A moment bootstrap for the Hubbard model on a branched chain with four sites per cell at n = 1

Spin-½ electrons move on an infinite one-dimensional lattice with sites A, B, C and D in each cell. Each cell's bonds, with the far end's cell offset in brackets, are of two types:
  α: A–B, B–C
  β: B–D, B–D(1)
Coordination numbers are 1 for A and C, 4 for B, and 2 for D.

  H = −Σ_bonds t T_ij + Σ_sites (U/2) q_i²,

with T_ij = Σ_σ (c†_iσ c_jσ + h.c.) and q_i = n_i − 1. Here t = 1 and U = 4. There is n = 1 electron per site, and e is the ground-state energy per site. Which families of operators raise the lower bound on e most?

Bounds on e are rounded outwards (lower ones down, upper ones up). Gaps and percentages come from the rounded bounds.

For any operators O_a, the matrix ⟨O_a† O_b⟩ is positive semidefinite. The expectation values (moments) of a ground state averaged over the symmetries of H, particle–hole included, obey this. So the least energy of all symmetric moments that do, and that have the given density, is a lower bound, which a sum of squares certifies. Sites are named by position, so B1 is site B of cell 1. The equations of motion
  [c↑(A0), H] = 4(n↓(A0) − ½) c↑(A0) − c↑(B0),
  [c↑(B0), H] = −[c↑(A0) + c↑(C0) + c↑(D0) + c↑(D1)] + 4(n↓(B0) − ½) c↑(B0),
  [c↑(D1), H] = −[c↑(B0) + c↑(B1)] + 4(n↓(D1) − ½) c↑(D1)
suggest which O to try.

Positive density matrices on single bonds, kept throughout, give e ≥ −1.23607. At that optimum the amplitudes g = ⟨c†_i↑ c_j↑⟩ around site B have Σg² = 4 × 0.4472² ≈ 0.800, above Pauli's limit ⟨n↑⟩(1 − ⟨n↑⟩) = 0.500 × 0.500 ≈ 0.250. Operators are taken from windows: those of radius 0 to 4, counted in bonds, around the site B0 hold 1, 5, 7, 13 and 15 sites. Taking as O every c_i and c†_i in the largest window gives −0.85196. That optimum has Σg² = 4 × 0.245² ≈ 0.240. The site is empty, spin up, spin down or doubly occupied with probabilities 0.032, 0.468, 0.468 and 0.032, for which Cauchy–Schwarz allows 0.468(√0.032 + √0.032)² ≈ 0.060, so no state has these moments. Adding b_iσ = (2n_i,−σ − 1)c_iσ gives −0.60647. With windows of radius 0, 1, 2, 3 and 4 this bound is −1.23607, −0.65841, −0.61512, −0.60665 and −0.60647.

Upper bounds come from trial states. Uncorrelated sites, filled at random so as to minimize just the on-site terms, have energy 0. A Hartree–Fock state (local spins up to 0.45, a net spin of 0.25 per site) gives e ≤ −0.44616. Matrix-product states of bond dimension 16, 40 and 100 give e ≤ −0.49569, −0.49573 and −0.49574, the last with Sᶻ = 1 per cell. A gap is the distance from a lower bound to −0.49574, relative to the energy 0.49574 gained over the uncorrelated sites.

Each round now tries every remaining family and keeps the best. One-site operators fill the window of radius 4, and the others that of radius 3, which has 12 bonds. Here a pair i, j is a bond; l is two bonds from i; S is the spin. Adjoints and all spin components are included. The 4-site ρ is the density matrix of the sites A0 B0 C0 D0. A ground state also has ⟨[H, O]⟩ = 0, which is tried for number-conserving O of low degree whose equation needs no new moments. Each entry is the rise of the rounded lower bound, in percent of the distance 0.11073 from −0.60647 to the upper bound, and 0 stands for anything under 0.05.
family | new moments at first | round 1 | round 2 | round 3 | round 4 | round 5 | round 6
{n_i, n_i², S_i, c†_i c_j} | 154 | 9.6 | 0 | 0 | 0 | 0 | 0
{c_i c_i, c_i c_j} | 55 | 0 | 0 | 0 | 0 | 0 | 0
q_i c_j | 81 | 20.6 | 0.7 | 1.0 | kept | kept | kept
S_i c_j | 100 | 76.3 | kept | kept | kept | kept | kept
c†_i c_j c_j | 80 | 7.8 | 0.6 | 0.9 | 1.3 | 1.1 | kept
S_i S_j | 47 | 5.8 | 0 | 0 | 0 | 0 | 0
{c†_i b_j, b†_i b_j} | 261 | 0.6 | 0 | 0 | 0 | 0 | 0
q_i b_j | 81 | 19.9 | 0.3 | 0.2 | 0.8 | 0.7 | 0.7
q_i c_l | 116 | 5.1 | 0.1 | 0.1 | 1.4 | kept | kept
S_i c_l | 144 | 43.2 | 11.7 | kept | kept | kept | kept
4-site ρ | 256 | 30.0 | 8.0 | 0.8 | 0.9 | 0.6 | 0.5
⟨[H, O]⟩ = 0 | 0 | 5.9 | 0.1 | 0.3 | 0.3 | 0.4 | 0.7
Once q_i c_j is in, the gain from q_i c_l grows from 0.1% to 1.4%. Once q_i c_j is in, the gain from q_i b_j grows from 0.2% to 0.8%. Most of what S_i c_l offered in round 1 is also supplied by S_i c_j. Most of what 4-site ρ offered in round 1 is also supplied by S_i c_j.

In the ladder each row adds to those above it. The last columns are some uncertified means at one optimum. Sums and limits use their unrounded values.
added | moments | largest matrix | seconds for this solve alone | lower bound | gap | q_i² on A and C | T_ij on α | T_ij on β | S_i·S_j on α | S_i·S_j on β | Σg² | its Cauchy–Schwarz limit
bonds only | 15 | 4 | <0.1 | −1.23607 | 149% | 0.276 | 1.789 | 1.789 | −0.543 | −0.543 | 0.800 | 0.200
c_i | 21 | 15 | <0.1 | −0.85196 | 72% | 0.064 | 0.980 | 0.980 | −0.702 | −0.702 | 0.240 | 0.060
b_i | 45 | 30 | <0.1 | −0.60647 | 22% | 0.074 | 0.924 | 0.828 | −0.547 | −0.439 | 0.192 | 0.197
S_i c_j | 145 | 54 | <0.1 | −0.52203 | 5.3% | 0.091 | 0.828 | 0.825 | −0.263 | −0.232 | 0.171 | 0.196
S_i c_l | 401 | 94 | 0.4 | −0.50909 | 2.7% | 0.093 | 0.820 | 0.821 | −0.244 | −0.209 | 0.168 | 0.199
q_i c_j | 580 | 118 | 0.7 | −0.50797 | 2.5% | 0.093 | 0.819 | 0.820 | −0.245 | −0.211 | 0.168 | 0.199
q_i c_l | 849 | 158 | 0.9 | −0.50646 | 2.2% | 0.093 | 0.822 | 0.814 | −0.247 | −0.211 | 0.167 | 0.198
c†_i c_j c_j | 1126 | 182 | 1 | −0.50527 | 1.9% | 0.094 | 0.825 | 0.810 | −0.250 | −0.211 | 0.167 | 0.199
⟨[H, O]⟩ = 0 | 1126 | 182 | 2 | −0.50447 | 1.8% | 0.094 | 0.837 | 0.795 | −0.259 | −0.208 | 0.167 | 0.200
all the others at once | 2327 | 206 | 10 | −0.50304 | 1.5% | 0.094 | 0.838 | 0.793 | −0.259 | −0.209 | 0.167 | 0.200
A spin with four neighbours has Σ_j S_i·S_j ≥ −1.5. In the row 'b_i', site B holds a spin with probability 0.730, which allows −1.095, yet the sum is −1.971. The later rows respect this to 0.01 at that site.

From the bound −0.50447 after round 6, leaving out c_i costs 0.03692; b_i costs 0.02650; S_i c_j costs 0.02166; S_i c_l costs 0.01291; q_i c_j costs 0.00290; c†_i c_j c_j costs 0.00152; q_i c_l costs 0.00104; ⟨[H, O]⟩ = 0 costs 0.00080.

The gap 0.00730 of the best bound splits among the terms of H by the difference of their uncertified means:
term | coefficient per site | mean in the bound | in the best trial state | part of the gap
q_i² on A and C | 1 | 0.09427 | 0.09687 | 0.00260
q_i² on B | 0.5 | 0.27710 | 0.27761 | 0.00026
q_i² on D | 0.5 | 0.16015 | 0.16106 | 0.00046
T_ij on α bonds | −0.5 | 0.83839 | 0.84902 | −0.00532
T_ij on β bonds | −0.5 | 0.79347 | 0.77488 | 0.00930

Result: −0.50304 ≤ e ≤ −0.49574, a gap of 1.5%. The best mean-field energy found, −0.44616, is too high by 0.04958 to 0.05688.